Partition function of an Ising ferromagnet on a 4×4 cylinder

Spins σ = ±1 on sites a to p have H = −ΣJσσ′ over 28 bonds.
J = 1: ab, ae, am, bc, bf, bn, cd, cg, co, dh, dp, ef, ei, fg, fj, gh, gk, hl, ij, im, jk, jn, kl, ko, lp, mn, no, op
Bound ln Z at kT = 3.

Bounds are rounded outwards (lower ones down, upper ones up), and the gaps between them come from the printed numbers.

As a trial state, keep only the tree am, bn, co, dh, dp, ei, fj, gk, ij, im, jk, jn, ko, lp, op. Correlations multiply along it, with t = tanh(1/3) = 0.3215, so the other bonds' J⟨σσ⟩ are: ab via mijn, t⁵; ae via mi, t³; bc via njko, t⁵; bf via nj, t³; cd via op, t³; cg via ok, t³; ef via ij, t³; fg via jk, t³; gh via kopd, t⁵; hl via dp, t³; kl via op, t³; mn via ij, t³; no via jk, t³. Gibbs–Bogoliubov adds (10t³ + 3t⁵)/T to 16 ln 2 + 15 ln cosh(1/3), so ln Z ≥ 12.022. Retuning the tree's correlations gives 12.100, with jn moving most, to 0.53.

If a random tree contains each bond with probability ρ, then H is the mean of tree models with couplings J/ρ, and convexity bounds ln Z from above. With the two trees
ab, ae, bf, bn, cg, co, dh, dp, ei, fj, gk, hl, mn, no, op
am, bc, cd, dp, ef, fg, fj, gh, ij, im, jk, jn, kl, ko, lp
equally likely, ln Z ≤ 16 ln 2 + 13 ln cosh(2/3) + 2 ln cosh(1/3) ≤ 13.897. Over all 2,558,976 spanning trees, ρ is the effective resistance: about 0.47 on bf, bn, cg, co, fj, gk, jn, ko; 64/119 on bc, fg, jk, no; about 0.56 on ab, cd, ef, gh, ij, kl, mn, op; about 0.57 on ae, am, dh, dp, ei, hl, im, lp. The unrounded values give 13.837.

Any n sites can hold Σρ ≤ n − 1, and within that limit the best ρ evens out |J|/ρ. The densest part is the whole graph, with Σ|J| = 28 for 15 tree bonds. So ln Z ≤ 16 ln 2 + 15 ln cosh(28/45) ≤ 13.825, whatever the signs.

Splitting Z by the relative signs of some spins merges them into one, which feels the sum of their fields. Each line bounds one branch's ln Z with its own best ρ, after any constant ΣJσσ′/T among the merged spins.
b = g: field a + 2c + 2f + h + k + n; 15 ln 2 + 14 ln cosh(2/3) ≤ 13.302
b = −g: field a − h − k + n; 15 ln 2 + 14 ln cosh(4/7) ≤ 12.569
b = g = j: field a + 2c + 3f + h + i + 2k + 2n; 14 ln 2 + ln cosh(1) + 4 ln cosh(3/4) + 8 ln cosh(2/3) ≤ 12.8308
b = g = −j: field a + 2c + f + h − i; 14 ln 2 + ln cosh(2/3) + 12 ln cosh(5/9) ≤ 11.6754
b = −g = j: field a + f − h + i + 2n; 14 ln 2 + ln cosh(2/3) + 5 ln cosh(3/5) + 7 ln cosh(11/21) ≤ 11.6816
b = −g = −j: field a − f − h − i − 2k; 14 ln 2 + ln cosh(2/3) + 12 ln cosh(5/9) ≤ 11.6754
b = g = j = e: field 2a + 2c + 4f + h + 2i + 2k + 2n; 13 ln 2 + ln cosh(4/3) + 7 ln cosh(16/21) + 4 ln cosh(2/3) ≤ 12.4093
b = g = j = −e: field 2c + 2f + h + 2k + 2n; 13 ln 2 + 4 ln cosh(3/4) + 5 ln cosh(2/3) + 3 ln cosh(1/3) ≤ 11.2451
b = g = −j = e: field 2a + 2c + 2f + h; 13 ln 2 + 3 ln cosh(2/3) + 6 ln cosh(5/9) + 2 ln cosh(1/2) + ln cosh(1/3) ≤ 10.8101
b = g = −j = −e: field 2c + h − 2i; 13 ln 2 + 2 ln cosh(2/3) + 6 ln cosh(5/9) + 2 ln cosh(1/2) + ln cosh(1/3) ≤ 10.6026
b = −g = j = e: field 2a + 2f − h + 2i + 2n; 13 ln 2 + 4 ln cosh(3/4) + ln cosh(2/3) + 7 ln cosh(11/21) ≤ 11.1709
b = −g = j = −e: field −h + 2n; 13 ln 2 + ln cosh(2/3) + 7 ln cosh(11/21) + 3 ln cosh(1/3) ≤ 10.3015
b = −g = −j = e: field 2a − h − 2k; 13 ln 2 + 2 ln cosh(2/3) + 6 ln cosh(5/9) + 2 ln cosh(1/2) + ln cosh(1/3) ≤ 10.6026
b = −g = −j = −e: field −2f − h − 2i − 2k; 13 ln 2 + 3 ln cosh(2/3) + 6 ln cosh(5/9) + 2 ln cosh(1/2) + ln cosh(1/3) ≤ 10.8101
The table sums Z over these branches and those of further splits, giving each its own retuned tree for the lower bound. The spins are picked greedily for the upper bound, in an untimed search. Gaps are relative to ln Z − 16 ln 2, which by enumeration is 1.766.
spins merged | ln Z ≥ | ln Z ≤ | gap | time
bg | 12.302 | 13.695 | 79% | 0.2 s
bgj | 12.443 | 13.497 | 60% | 0.3 s
bgje | 12.569 | 13.308 | 42% | 0.5 s
bgjeo | 12.627 | 13.227 | 34% | 0.8 s
bgjeod | 12.755 | 13.033 | 16% | 1 s
bgjeodl | 12.807 | 12.945 | 7.8% | 2 s
bgjeodlm | 12.855 | 12.856 | 0.057% | 0.5 s

Of 16 rings of 4 bonds, none is frustrated. Enumeration gives the levels −28 (×2), −22 (×16), −20 (×38), −18 (×32), … and ln Z = 12.856. Bethe's choice ρ = 1 gives 12.618, which the bounds already show to be too low. At other temperatures, without branching, ln Z is bounded as follows.
T | tree ≥ | exact | reweighted ≤
12 | 11.14 | 11.19 | 11.28
6 | 11.30 | 11.49 | 11.81
3/2 | 19.52 | 19.64 | 20.56
3/4 | 38.02 | 38.03 | 38.13